Beyond T2 with three-electron density matrices: cyclic CH₂S₂ with C–H at 2.2 Å, (6e, 6o)

The model geometry is C2v, with these bond lengths in Å: each C–S 1.79; S1–S2 2.10; each C–H 1.09. Angle: H1–C–S1 116°. Dihedral: H1–C–S1–S2 about 111°. From there C–H1 and C–H2 are set to 2.2 Å, the pieces moving rigidly. H is the Coulomb Hamiltonian of 6 electrons in the 6 natural orbitals of a ¹A₁ CASSCF/def2-SVP solution, with 17 inner orbitals (7 a₁, 2 a₂, 6 b₁, 2 b₂) kept full. This finite model is defined by its integrals in double precision, and its lower bounds say nothing about the continuum.

Orbitals (C2v labels; main atomic weights):
1 (a₁): σ(S1–S2); S 3p 89%
2 (a₁): σ(C–H); C 2p 36%, C 2s 28%, H 1s 28%
3 (b₂): σ(C–H); H 1s 70%, C 2p 26%
4 (a₁): σ*(C–H); H 1s 72%, C 2s 13%
5 (b₂): σ*(C–H); C 2p 63%, H 1s 29%
6 (b₁): σ*(S1–S2); S 3p 91%

The determinant Φ with occupations |222000⟩ lies at −833.3891 hartree. E is H's lowest singlet eigenvalue, in millihartree (mEh) from there, and −E will be called the correlation energy. How much of the gap that the two-electron conditions leave do the four three-electron conditions close, and which of them matter?

Energy bounds are rounded outwards (lower ones down, upper ones up). The gaps and percentages that follow come from the printed numbers, and are rounded up where marked ≤.

⟨H⟩ is linear in the one- and two-electron density matrices (the moments), so its minimum under conditions that every state obeys is a lower bound, here certified in interval arithmetic. The minimizing moments are called the optimum. With annihilators a, occupations n = a†a and their total N, ⟨B†B⟩ ≥ 0 for any linear combination B of monomials aa (D), a†a† (Q) or a†a (G). For aaa (T1) or a†aa (T2), the three-electron terms cancel in ⟨B†B + BB†⟩ ≥ 0. The moments are spin-invariant, and obey the sum rules ⟨X(N − 6)⟩ = ⟨XS_z⟩ = 0 for X = 1 or a†a.

Full CI (56 ¹A₁ functions) gives a state Ψ with the leading weights |222000⟩ 0.666, |220200⟩ 0.149, |211110⟩ 0.109, |022002⟩ 0.016, |202200⟩ 0.012, |200220⟩ 0.011. Ψ proves E ≤ −166.5099 and is numerically exact, so a lower bound's gap to that is its own slack. With two-electron moments alone:
conditions | E ≥ | gap | gap over −E | seconds
DQG | −169.28 | 2.7701 | 1.7% | 0.2
DQG+T1 | −166.808 | 0.2981 | 0.18% | 0.2
DQG+T1+T2 | −166.5467 | 0.0368 | 0.022% | 0.7

T1 and T2 each ask only that a sum of two squares be positive. With three-electron moments as further unknowns, each square can be held positive alone: ⟨B†B⟩ ≥ 0 for B of type aaa (D3) and a†a†a† (Q3), which add up to T1, and a†aa (E3) and a†a†a (F3), which add up to T2. The sum rules, now also with X = a†a†aa, tie the 20 electron triples to the 15 pairs. The unknowns grow from 135 to 895, and the new conditions are matrices of these sizes, by spatial symmetry.
operators | a₁ | a₂ | b₁ | b₂
D3, Q3, spin 1/2 | 23 | 12 | 13 | 22
D3, Q3, spin 3/2 | 4 | 6 | 4 | 6
E3, F3, spin 1/2 | 72 | 36 | 40 | 68
E3, F3, spin 3/2 | 27 | 18 | 17 | 28

Each line below adds some of them to DQG+T1+T2. An eigenvalue is the least value of a condition's mean square over B with coefficients of norm 1, and the last column has those below −10⁻⁵ of the conditions left out, at the optimum found. That optimum is uncertified. Its three-electron moments do not enter ⟨H⟩ and need not be unique, so one violated inequality can sometimes be mended at no cost, even where the whole condition cannot.
added | E ≥ | gap over −E | share of the DQG+T1+T2 gap closed | seconds | eigenvalues
D3 and Q3 | −166.5411 | 0.019% | 15% | 2.5 | E3 −0.0034, F3 −0.0033
E3 | −166.5117 | 0.0011% | 95% | 3.2 | Q3 −0.00012, F3 −0.00013
F3 | −166.5122 | 0.0014% | 94% | 3.1 | D3 −0.00028, E3 −0.00036
E3 and F3 | −166.5102 | 0.00018% | 99.2% | 3.7 | –
all four | −166.5101 | ≤ 0.00013% | 99.5% | 4.2 | –

With D3 and Q3, the optimum violates E3, for example on orbitals 2, 3 [σ(C–H)], 4, 5 [σ*(C–H)] and 6 [σ*(S1–S2)]. Take B₁ = a†₅↓a₆↑a₃↓, B₂ = a†₄↓a₆↑a₂↓, B₃ = a†₂↑a₆↑a₄↑ and B₄ = a†₃↑a₆↑a₅↑.
rounded mean of | Ψ | optimum
B₁†B₁ = n₃↓(1−n₅↓)n₆↑ = n₃↓n₆↑ − n₃↓n₅↓n₆↑ | 0.02034 | 0.02018
B₂†B₂ = n₂↓(1−n₄↓)n₆↑ | 0.01861 | 0.01829
B₃†B₃ = (1−n₂↑)n₄↑n₆↑ | 0.00222 | 0.00204
B₄†B₄ = (1−n₃↑)n₅↑n₆↑ | 0.00177 | 0.00150
B₁†B₂ = −n₆↑a†₃↓a†₄↓a₅↓a₂↓ | −0.00094 | −0.00017
B₁†B₃ = n₆↑a†₂↑a†₃↓a₅↓a₄↑ | 0.00454 | 0.00476
B₁†B₄ = n₆↑a†₃↑a†₃↓a₅↓a₅↑ | −0.00251 | −0.00224
B₂†B₃ = n₆↑a†₂↑a†₂↓a₄↓a₄↑ | −0.00245 | −0.00215
B₂†B₄ = n₆↑a†₂↓a†₃↑a₅↑a₄↓ | 0.00454 | 0.00472
B₃†B₄ = −n₆↑a†₃↑a†₄↑a₅↑a₂↑ | −0.00094 | 0.00006
For B = B₁ − B₂ − 2B₃ + 3B₄, the last column gives ⟨B†B⟩ = 0.02018 + 0.01829 + 4×0.00204 + 9×0.00150 + 2×0.00017 − 4×0.00476 − 6×0.00224 − 4×0.00215 − 6×0.00472 − 12×0.00006 = −0.00965, against 0.00666 in Ψ. T2 lets this pass, because the optimum's ⟨BB†⟩ is about 7.3, which makes up for it. Imposing this 4×4 block alone gains next to nothing.

The optima can be compared with Ψ. In this selection, n with no arrow counts both spins, and S is an orbital's spin.
rounded mean of | Ψ | all four | DQG+T1+T2 | DQG
n₁ | 1.948 | 1.948 | 1.948 | 1.947
n₂ | 1.810 | 1.810 | 1.810 | 1.812
n₃ | 1.526 | 1.526 | 1.526 | 1.523
n₄ | 0.478 | 0.478 | 0.478 | 0.480
n₅ | 0.183 | 0.183 | 0.183 | 0.180
n₆ | 0.055 | 0.055 | 0.056 | 0.057
a†₄↑a†₄↓a₃↓a₃↑ | −0.333 | −0.333 | −0.333 | −0.346
a†₆↑a†₆↓a₁↓a₁↑ | −0.150 | −0.150 | −0.150 | −0.151
a†₅↑a†₅↓a₂↓a₂↑ | −0.113 | −0.113 | −0.113 | −0.138
S₄·S₅ | −0.075 | −0.075 | −0.075 | −0.063
S₂·S₃ | −0.075 | −0.075 | −0.075 | −0.061

So −166.5101 ≤ E ≤ −166.5099. The three-electron conditions close the gap to 0.0002 mEh, for 6.0 times the run time.